Free energy of a mixed-spin Heisenberg cluster of five sites

Quantum spins a, c of size 5/2 and b, d, e of size 1 have H = ΣJ S·S′ = a·b + a·e + b·c + c·d − 2 a·c. With ħ and Boltzmann's constant 1, bound F = −T ln Z at T = 8.

Bounds are rounded outwards (lower ones down, upper ones up), and the gaps between them come from the printed numbers.

There are 6² × 3³ = 972 states. With X = S(S + 1) = 35/4 and 2, the means mₙ of Hⁿ over them are m₁ = 0, m₂ = ΣJ²XX′/3 = (4×2×(35/4) + 4×(35/4)²)/3 = 1505/12 and, with one triangle, abc, m₃ = (2/3)ΣΠ(JX) − ΣJ³XX′/6 = (2/3)(−1225/4) − (−1085/2)/6 = −455/4. Exact integer traces give the next ones as 4697105/144, −2311435/27, 6370106015/576.

Adding angular momenta, b·(a + c) ≥ −6, −2 a·c ≥ −25/2, a·e ≥ −7/2 and c·d ≥ −7/2, so H ≥ −51/2. Likewise a·(b + e) ≤ 5, −2 a·c ≤ 35/2 and c·(b + d) ≤ 5, so H ≤ 55/2.

Z/972 is the mean over the spectrum of φ(x) = exp(−(1/8)x), whose derivatives alternate in sign. A Gauss, Radau or Lobatto rule replaces the spectrum by a few weighted nodes with the same first K moments. It fixes none, one or both of those two ends as nodes, and the others are the roots of an orthogonal polynomial. By Hermite's remainder it overestimates Z if it has a node at −51/2, and otherwise underestimates it.
K = 2: Radau gives 0.16169 φ(−51/2) + 0.8383 φ(1505/306) ≈ 3.9174 + 0.4533, so F ≥ −66.835.
   Radau gives 0.85775 φ(−301/66) + (301/2116) φ(55/2) ≈ 1.5168 + 0.0046, so F ≤ −58.391.
K = 3: Lobatto gives 0.10312 φ(−51/2) + 0.8201 φ(875/1382) + 0.07674 φ(55/2) ≈ 2.4984 + 0.7577 + 0.0025, so F ≥ −64.486.
   Gauss, from the roots of 516x² + 468x − 64715, gives 0.479770 φ(−11.6616) + 0.52023 φ(10.755) ≈ 2.0611 + 0.1356, so F ≤ −61.330.
K = 4: Radau, from the roots of 776640x² − 4578966x − 71418445, gives 0.04722 φ(−51/2) + 0.5564 φ(−7.084) + 0.3964 φ(12.98) ≈ 1.144 + 1.349 + 0.078, so F ≥ −62.590.
   Radau, from the roots of 101514x² + 661845x − 10133032, gives 0.374416 φ(−13.769) + 0.594955 φ(7.2494) + 0.0306293 φ(55/2) ≈ 2.0933 + 0.2404 + 0.0010, so F ≤ −61.817.
K = 5: Lobatto, from the roots of x² − 0.65957x − 95.274, gives 0.033836 φ(−51/2) + 0.47019 φ(−9.4366) + 0.4792 φ(10.10) + 0.01679 φ(55/2) ≈ 0.8198 + 1.5295 + 0.1356 + 0.0005, so F ≥ −62.319.
   Gauss, from the roots of x³ + 2.48763x² − 257.827x − 198.241, gives 0.2175324 φ(−16.98233) + 0.5146 φ(−0.7650) + 0.2679 φ(15.26) ≈ 1.8174 + 0.5662 + 0.0398, so F ≤ −62.116.
K = 6: Radau, from the roots of x³ − 6.0700x² − 207.37x + 588.70, gives 0.019542 φ(−51/2) + 0.31329 φ(−13.133) + 0.4639 φ(2.719) + 0.2033 φ(16.48) ≈ 0.4735 + 1.6177 + 0.3302 + 0.0259, so F ≥ −62.195.
   Radau, from the roots of x³ + 8.72919x² − 217.134x − 821.267, gives 0.167768 φ(−18.1857) + 0.47678 φ(−3.4886) + 0.3477 φ(12.95) + 0.007754 φ(55/2) ≈ 1.6291 + 0.7374 + 0.0689 + 0.0002, so F ≤ −62.156.

Twenty traces took 0.5 s. Gaps are relative to −T ln 972 − F, which is 7.14 at the last row's midpoint.
K | F ≥ | F ≤ | gap
6 | −62.195 | −62.156 | 0.55%
7 | −62.1813 | −62.1737 | 0.11%
8 | −62.1767 | −62.1754 | 0.018%
9 | −62.17623 | −62.17604 | 0.0027%
10 | −62.176120 | −62.176096 | 0.00034%
11 | −62.1761121 | −62.1761091 | 4.2×10⁻⁵%
For the lower bound at K = 6, the bond-by-bond floor −53/2 gives −62.198, and the floor −24.72 from a certified diagonalization gives −62.193.

The susceptibility has χT = tr M²e^(−H/T)/Z, with M = ΣSᶻ. The same rules bound that trace, on the spectrum weighted by M², and it is divided by the opposite bound on Z. The mean of M² over all states is ΣX/3 = 47/6, that of M²H is (2/9)ΣJXX′ = −665/36, and higher powers of H give 171115/216, −1592395/432, 455312585/2592. With K = 12:
T | F ≥ | F ≤ | χT ≥ | χT ≤
32 | −222.099 | −222.098 | 8.299 | 8.300
16 | −113.919 | −113.918 | 8.498 | 8.499
8 | −62.177 | −62.176 | 8.172 | 8.173
4 | −39.153 | −39.152 | 6.500 | 6.502
2 | −29.94 | −29.89 | 4.08 | 4.27